Density-matrix conditions for a square antiprism in the Hubbard model

The eight sites have one orbital each, and the 16 bonds are 1–2–…–8, 1–3, 1–7, 1–8, 2–4, 2–8, 3–5, 4–6, 5–7 and 6–8. The Hamiltonian is H = −t Σ hᵢⱼ + U Σ nᵢ↑nᵢ↓, where hᵢⱼ = Σσ (c†ᵢσ cⱼσ + h.c.) hops along a bond. Here t = 1 and U = 12, so energies are in units of t.

We bound E₀, the lowest energy of this finite lattice model with six electrons and any spin, by minimizing ⟨H⟩ under conditions that every two-electron density matrix obeys. The dual solutions are verified in interval arithmetic.

Bounds are rounded outwards (lower ones down, upper ones up). Gaps, gains and their percentages come from the printed numbers.

The one-electron levels are −4, −1.414 (twice), 0, 1.414 (twice) and 2 (twice), so six free electrons close a shell below a gap of 1.414. The best determinant found, which breaks spin symmetry with |n↑ − n↓| up to 0.70, gives E₀ ≤ −5.770 and a Lanczos vector of spin 0 over 3136 determinants gives E₀ ≤ −8.112, a correlation energy of 2.342.

Averaged over spin rotations and the 16 permutations of the sites that preserve H, the one- and two-electron density matrices have 100 distinct entries, which fix ⟨H⟩ and are tied by ⟨Σnᵢ⟩ = 6 and ⟨c†c(Σnᵢ − 6)⟩ = 0. Condition D asks for ⟨A†A⟩ ≥ 0 for every combination A of products cc, which gives blocks of 36 singlet and 28 triplet pairs. Alone, it lets all 15 electron pairs take the ground state of two electrons with the one-body terms divided by 5. That energy is at least −1.4219 for a singlet and −1.0829 for a triplet, so E₀ ≥ 15×(−1.4219) = −21.3285. This puts 5.30 electrons in one orbital.

Q does the same for c†c†, and G for c†c less a constant, with 64 charge and 64 spin operators. T1 and T2 ask for ⟨A†A + AA†⟩ ≥ 0 with A made of ccc or of c†cc, in which three-electron terms cancel; T2 has 512 spin-½ and 224 spin-3/2 operators. Symmetry splits the blocks further.

conditions | largest block | seconds | E₀ ≥ | gap/correlation energy
DQ | 12 | 0.09 | −11.190 | 131%
DG | 16 | 0.2 | −9.219 | 47%
DQG | 16 | 0.2 | −9.110 | 43%
DQG + T1 | 42 | 0.5 | −8.779 | 28%
DQG + T2 terms within a bond | 26 | 0.2 | −9.041 | 40%
DQG + T2 terms on any two sites | 44 | 0.3 | −8.889 | 33%
DQG + T1 + T2 | 128 | 3.2 | −8.450 | 14%

The optima found violate the missing conditions by these lowest eigenvalues, for A with a unit vector of coefficients over distinct products of spin orbitals.

optimum | Q (singlet, triplet) | G (charge, spin) | T1 (spin ½, 3/2) | T2 (spin ½, 3/2)
D | −1.8, −1.8 | −1.7, −11 | −1.9, −1.9 | −11, −11
DQ | imposed | −0.32, −0.41 | −0.12, −0.11 | −0.46, −0.43
DG | −0.081, ≥ 0 | imposed | −0.091, −0.015 | −0.13, −0.051
DQG | imposed | imposed | −0.057, −0.013 | −0.088, −0.049
DQG + T1 | imposed | imposed | imposed | −0.035, −0.038

A most violated T2 operator at the DQG optimum has 4%, 58% and 38% of its weight on one, two and three sites. Of the 0.660 that T1 and T2 gain together, T1 alone brings 50% and T2 within bonds 10%. Taking one block out of DQG lowers its unrounded bound by 3.685 for D's singlets, 0.480 for G's spin block, 0.109 for Q's singlets, 0.108 for G's charge block and 0.045 for D's triplets, and by under 0.001 for Q's triplets. Some of the uncertified optimal moments compare with the symmetry-averaged trial state's as follows.

moment | DQ | DQG | all five | trial state
⟨n₁↑n₁↓⟩ | 0.005 | 0.010 | 0.015 | 0.018
⟨h₁₂⟩ | 0.979 | 0.739 | 0.733 | 0.781
⟨h₁₃⟩ | 0.476 | 0.519 | 0.501 | 0.455
⟨S₁·S₂⟩ | −0.426 | −0.198 | −0.211 | −0.254
⟨S₁·S₃⟩ | −0.059 | −0.060 | −0.045 | −0.003
natural occupation 2 | 1.725 | 1.462 | 1.461 | 1.555
natural occupation 3 | 1.725 | 1.462 | 1.461 | 1.555
natural occupation 4 | 0.226 | 0.573 | 0.555 | 0.439
natural occupation 5 | 0.124 | 0.224 | 0.233 | 0.229

As U varies, the first three rungs give these lower bounds.

U | best determinant | trial spin | E₀ ≤ | DQ | DG | DQG | last gap/correlation energy
−4 | −18.209 | 0 | −19.663 | −61.964 | −19.932 | −19.929 | 18%
1 | −12.531 | 0 | −12.619 | −12.841 | −12.635 | −12.631 | 14%
2 | −11.406 | 0 | −11.748 | −12.367 | −11.812 | −11.797 | 14%
4 | −9.204 | 0 | −10.428 | −11.843 | −10.684 | −10.642 | 17%
8 | −6.642 | 0 | −8.903 | −11.393 | −9.649 | −9.562 | 29%
16 | −5.330 | 0 | −7.644 | −11.074 | −8.983 | −8.864 | 53%